Free energy of the spin-½ Heisenberg model in a field on the maple-leaf lattice with two types of bond at T = 3

The infinite maple-leaf lattice has sites A to F in each cell (x,y). With a bare letter meaning cell 0, the bonds of type 1 are the translates of A–B, A–C, A–F(0,−1), B–C, B–E(−1,0), C–D, D–E, D–F and E–F; those of type 2 are the translates of A–D, A–E(0,−1), B–D(−1,0), B–F(0,−1), C–E(−1,0) and C–F. Each site has Pauli matrices σ = (X, Y, Z), and H is the sum of σᵢ·σⱼ over bonds of type 1, −(1/2) σᵢ·σⱼ over bonds of type 2 and −2 Zᵢ over sites. Bound f = −T ln tr e^(−H/T) per site.

Bounds are rounded outwards (lower ones down, upper ones up). Gaps and their scale Δ come from the printed numbers, and Δ is rounded up.

Cover the lattice with copies of a tile of N sites. The product of their Gibbs states gives Nf ≤ −T ln tr e^(−H_tile/T) + ⟨cut bonds⟩ (Gibbs–Bogoliubov). For a lower bound, put bonds related by H's symmetries in one class, and divide each coupling in the tile by the share of its class that the tiles keep. H is then the mean of that tiling's symmetric images, and as f is concave in H, Nf is at least the scaled tile's free energy.

The tile 1 = A, 2 = B, 3 = C, 4 = D, 5 = E, 6 = F has these levels, with Sᶻ = ΣZᵢ/2.
total spin 0: the characteristic polynomial has the factor E⁴ + 14E³ − 4E² − 640E − 1824, and the levels are −9.290, −7.595, −4, −3.843, 6.727
total spin 1: −7.672, −3 − √21, −6.618, −5.289, −0.330, 0, 1.312, −3 + √21, 6.598
total spin 2: the characteristic polynomial has the factor E³ − 4E² − 16E + 8, and the levels are −2.783, 0, 0.454, 2, 6.328
total spin 3: 6
These are without the field, which adds −4 Sᶻ.
With them unrounded, the trace is e^(3.89) + e^(3.86) + e^(3.59) + e^(3.54) + e^(3.10) + … ≈ 371.8, and the cut bonds add 0.042, so f ≤ −2.9521. Scaling 1–4, 3–4, 3–6 by 3 makes the trace e^(5.88) + e^(5.73) + e^(5.65) + e^(5.29) + e^(5.12) + … ≈ 1847.4, so f ≥ −3.7608.

These are the bounds from the tiles found to keep the most squared coupling, with times that leave out that search.
N | bonds kept | f ≥ | f ≤ | time
6 | 9 of 15 | −3.7608 | −2.9521 | 0.03 s
12 | 21 of 30 | −3.5108 | −3.0086 | 5 s

Now order the sites by y, then x, then letter. Give each a shield, a few earlier sites, and let h be its bonds to earlier sites plus its field. By strong subadditivity, f is at least the mean over sites of ⟨h⟩ − T[S(site and shield) − S(shield)]. Each term alone is at least −T ln λmax(R), where R is e^(−h/T) traced over the site.
A has the earlier neighbours F(0,−1), E(0,−1), and R has eigenvalues 2.324, 2.568, 3.204, 4.063. Its shield then grows by E(−1,0), D(−1,0).
B has the earlier neighbours A, E(−1,0), D(−1,0), F(0,−1), and R spans 2.228 to 6.968.
C has the earlier neighbours B, A, E(−1,0), and R has eigenvalues 2.317, 2.618, 2.669, 2.776, 3.511, 4.238, 4.561, 5.953. Its shield then grows by F(1,−1).
D has the earlier neighbours C, A, and R has eigenvalues 2.324, 2.568, 3.204, 4.063. Its shield then grows by F(1,−1), E(1,−1).
E has the earlier neighbour D, and R has eigenvalues 2.384, 3.506. Its shield then grows by F(1,−1), C, E(1,−1).
F has the earlier neighbours E, D, C, and R has eigenvalues 2.317, 2.618, 2.669, 2.776, 3.511, 4.238, 4.561, 5.953. Its shield then grows by F(−1,0).
So −(1/2) ln(4.063 × 6.968 × 5.953 × 4.063 × 3.506 × 5.953) gives f ≥ −4.79. The Markov entropy decomposition instead minimizes that mean over density matrices that agree wherever their images under H's symmetries overlap, with shields grown to k sites. Its gap to the best tiling's f ≤ −3.0086 is given relative to Δ = 1.15, the most that the best lower bound lets f lie below −T ln 2.
k | unknown averages | f ≥ | gap/Δ | time
1 | 154 | −3.2460 | 21% | 0.6 s
2 | 154 | −3.2390 | 20% | 0.3 s
3 | 217 | −3.2283 | 19% | 0.4 s
4 | 649 | −3.2213 | 18% | 1 s

These are some uncertified averages in the density matrices that attain those bounds.
average | k = 1 | k = 2 | k = 4
⟨XX⟩ on A, B | −0.235 | −0.234 | −0.233
⟨ZZ⟩ on A, B | −0.160 | −0.160 | −0.156
⟨XX⟩ on A, F(0,−1) | −0.358 | −0.360 | −0.355
⟨ZZ⟩ on A, F(0,−1) | −0.251 | −0.251 | −0.246
⟨XX⟩ on A, D | 0.182 | 0.176 | 0.162
⟨ZZ⟩ on A, D | 0.238 | 0.234 | 0.215
⟨Z⟩ on A | 0.262 | 0.263 | 0.264
⟨ZZ⟩ on A, E(−1,0) | 0.054 | 0.053 | 0.095
⟨ZZ⟩ on A, D(−1,0) | −0.178 | −0.158 | 0.035

For comparison, the high-temperature series −T ln 2 − (37/8)T⁻¹ + (17/8)T⁻² + (2623/192)T⁻³ is no bound. It is set beside the bounds on f here.
T | k = 3 ≥ | tiles ≤ | series
12 | −8.686 | −8.631 | −8.681
6 | −4.840 | −4.728 | −4.807
3 | −3.229 | −3.008 | −2.879
3/2 | −2.717 | −2.347 | 0.869
3/4 | −2.599 | −2.124 | 29.474